³⁵Cl in Elliott's model with Majorana exchange, spin–orbit coupling and pairing: Casimir bounds

³⁵Cl is modelled as nine protons and ten neutrons in the sd shell, a finite basis of six oscillator orbitals, outside ¹⁶O. In MeV,
H = −0.05 Q·Q − 0.5 M − 0.5 Σl·s − 0.4 P,
where Q = Σ √(16π/5) r²Y₂ is Elliott's quadrupole operator within the shell (oscillator length 1), M sums the exchange of positions over all pairs, Σl·s is the spin–orbit coupling, and P is isovector pairing, which has the eigenvalue 6 on one fully coherent L = S = 0 pair. Bound the ground-state energy E.

Bounds are rounded outwards (lower ones down, upper ones up). Gaps come from the printed numbers.

E is at least the sum of the terms' separate minima, which group theory bounds. Q·Q = 4C − 3L(L + 1) ≤ 4C, with the SU(3) Casimir C = λ² + μ² + λμ + 3λ + 3μ. The orbital symmetry is a Young diagram of 19 boxes, with at most four columns (for the four spin–isospin states). Its greatest C comes from giving its rows to orbitals (n_z, n_x, n_y) in an extreme order, with λ = Σ(n_z − n_x) and μ = Σ(n_x − n_y). For [4 4 4 4 3],
4·(2,0,0) + 4·(1,1,0) + 4·(1,0,1) + 4·(0,2,0) + 3·(0,1,1) = (16, 15, 7), so (λ, μ) = (1, 8) and C = 100.
M is fixed by the diagram, as pairs in a row minus pairs in a column: 27 − 36 = −9.
The six diagrams are:
diagram | quanta | (λ, μ) | C | M | −0.2 C − 0.5 M
[4 4 4 4 3] | (16, 15, 7) | (1, 8) | 100 | −9 | −15.5
[4 4 4 4 2 1] | 4·(2,0,0) + 4·(1,1,0) + 4·(1,0,1) + 4·(0,2,0) + 2·(0,1,1) + (0,0,2) = (16, 14, 8) | (2, 6) | 76 | −12 | −9.2
[4 4 4 3 3 1] | 4·(2,0,0) + 4·(1,1,0) + 4·(0,2,0) + 3·(1,0,1) + 3·(0,1,1) + (0,0,2) = (15, 15, 8) | (0, 7) | 70 | −14 | −7
[4 4 4 3 2 2] | 4·(2,0,0) + 4·(1,1,0) + 4·(0,2,0) + 3·(1,0,1) + 2·(0,1,1) + 2·(0,0,2) = (15, 14, 9) | (1, 5) | 49 | −16 | −1.8
[4 4 3 3 3 2] | 4·(2,0,0) + 4·(1,1,0) + 3·(1,0,1) + 3·(0,2,0) + 3·(0,1,1) + 2·(0,0,2) = (15, 13, 10) | (2, 3) | 34 | −19 | 2.7
[4 3 3 3 3 3] | 4·(2,0,0) + 3·(1,1,0) + 3·(1,0,1) + 3·(0,2,0) + 3·(0,1,1) + 3·(0,0,2) = (14, 12, 12) | (2, 0) | 10 | −24 | 10

Next, l·s is 1 in d5/2, 0 in s1/2 and −3/2 in d3/2. Filling in that order with protons and with neutrons, Σl·s ≤ [6·1 + 2·0 + 1·(−3/2)] + [6·1 + 2·0 + 2·(−3/2)] = 15/2. The SO(5) quasi-spin Casimir gives P = (19 − v)(11 − v)/8 + [t(t + 1) − T(T + 1)]/2, when v nucleons of isospin t are unpaired. For T ≥ 1/2, its greatest values are 45/2 at (v, t, T) = (1, 1/2, 1/2), 21 at (1, 1/2, 3/2), 37/2 at (1, 1/2, 5/2), 35/2 at (3, 3/2, 1/2) and 16 at (3, 1/2, 1/2). Together, E ≥ −15.5 − 0.5·(15/2) − 0.4·(45/2) = −28.25 MeV.

The density-matrix conditions DQG (⟨O†O⟩ ≥ 0 for O quadratic in the nucleon operators) and T1, T2 (⟨O†O + OO†⟩ ≥ 0 for cubic O), averaged over isospin with ⟨T²⟩ ≥ 3/4, treat the terms together. The caps Q·Q ≤ 400, M ≤ −9, Σl·s ≤ 15/2 and P ≤ 45/2 can be added to them. Gaps to the best upper bound are shares of the quadrupole energy's cap, 20 MeV, and the relaxations' means are uncertified.
method | bound | gap | ⟨Q·Q⟩ | ⟨M⟩ | ⟨Σl·s⟩ | ⟨P⟩ | time
separate minima | ≥ −28.25 | 33% | – | – | – | – | –
DQG | ≥ −27.87 | 31% | 423.33 | −7.66 | 0.90 | 25.20 | 70 ms
DQG, caps | ≥ −25.72 | 20% | 394.46 | −9.00 | 2.99 | 22.50 | 70 ms
DQG, T1, T2 | ≥ −25.36 | 18% | 412.96 | −8.08 | 0.98 | 20.64 | 0.7 s
DQG, T1, T2, caps | ≥ −24.59 | 15% | 389.41 | −9.00 | 1.75 | 21.84 | 0.7 s
Hartree–Fock | ≤ −18.68 | – | 345.13 | −9.08 | 1.14 | 13.50 | 0.1 s
diagonalization | ≤ −21.68 | – | 388.71 | −9.10 | 1.31 | 15.37 | 0.4 s

The DQG optimum exceeds Q·Q's cap by 23.33, M's cap by 1.34 and P's cap by 2.7. Adding one cap alone raises its bound to −27.09 for Q·Q, −26.10 for M and −27.27 for P, and the other changes nothing to these digits. With T1 and T2, the optimum exceeds Q·Q's cap by 12.96 and M's cap by 0.92. In the best trial state, the terms fall short of their caps by 0.05·(400 − 388.71) ≈ 0.56 MeV (Q·Q), 0.5·(−9 − (−9.10)) ≈ 0.05 MeV (M), 0.5·(7.5 − 1.31) ≈ 3.10 MeV (Σl·s) and 0.4·(22.5 − 15.37) ≈ 2.85 MeV (P). In all, −24.59 ≤ E ≤ −21.68 MeV, with the lower bound from the row for DQG, T1, T2 and caps, whose own certificate isn't printed. Since no other term can pass its cap, the ground state has ⟨Q·Q⟩ ≥ (21.68 − 0.5·(−9) − 0.5·(15/2) − 0.4·(45/2))/0.05 ≥ 268.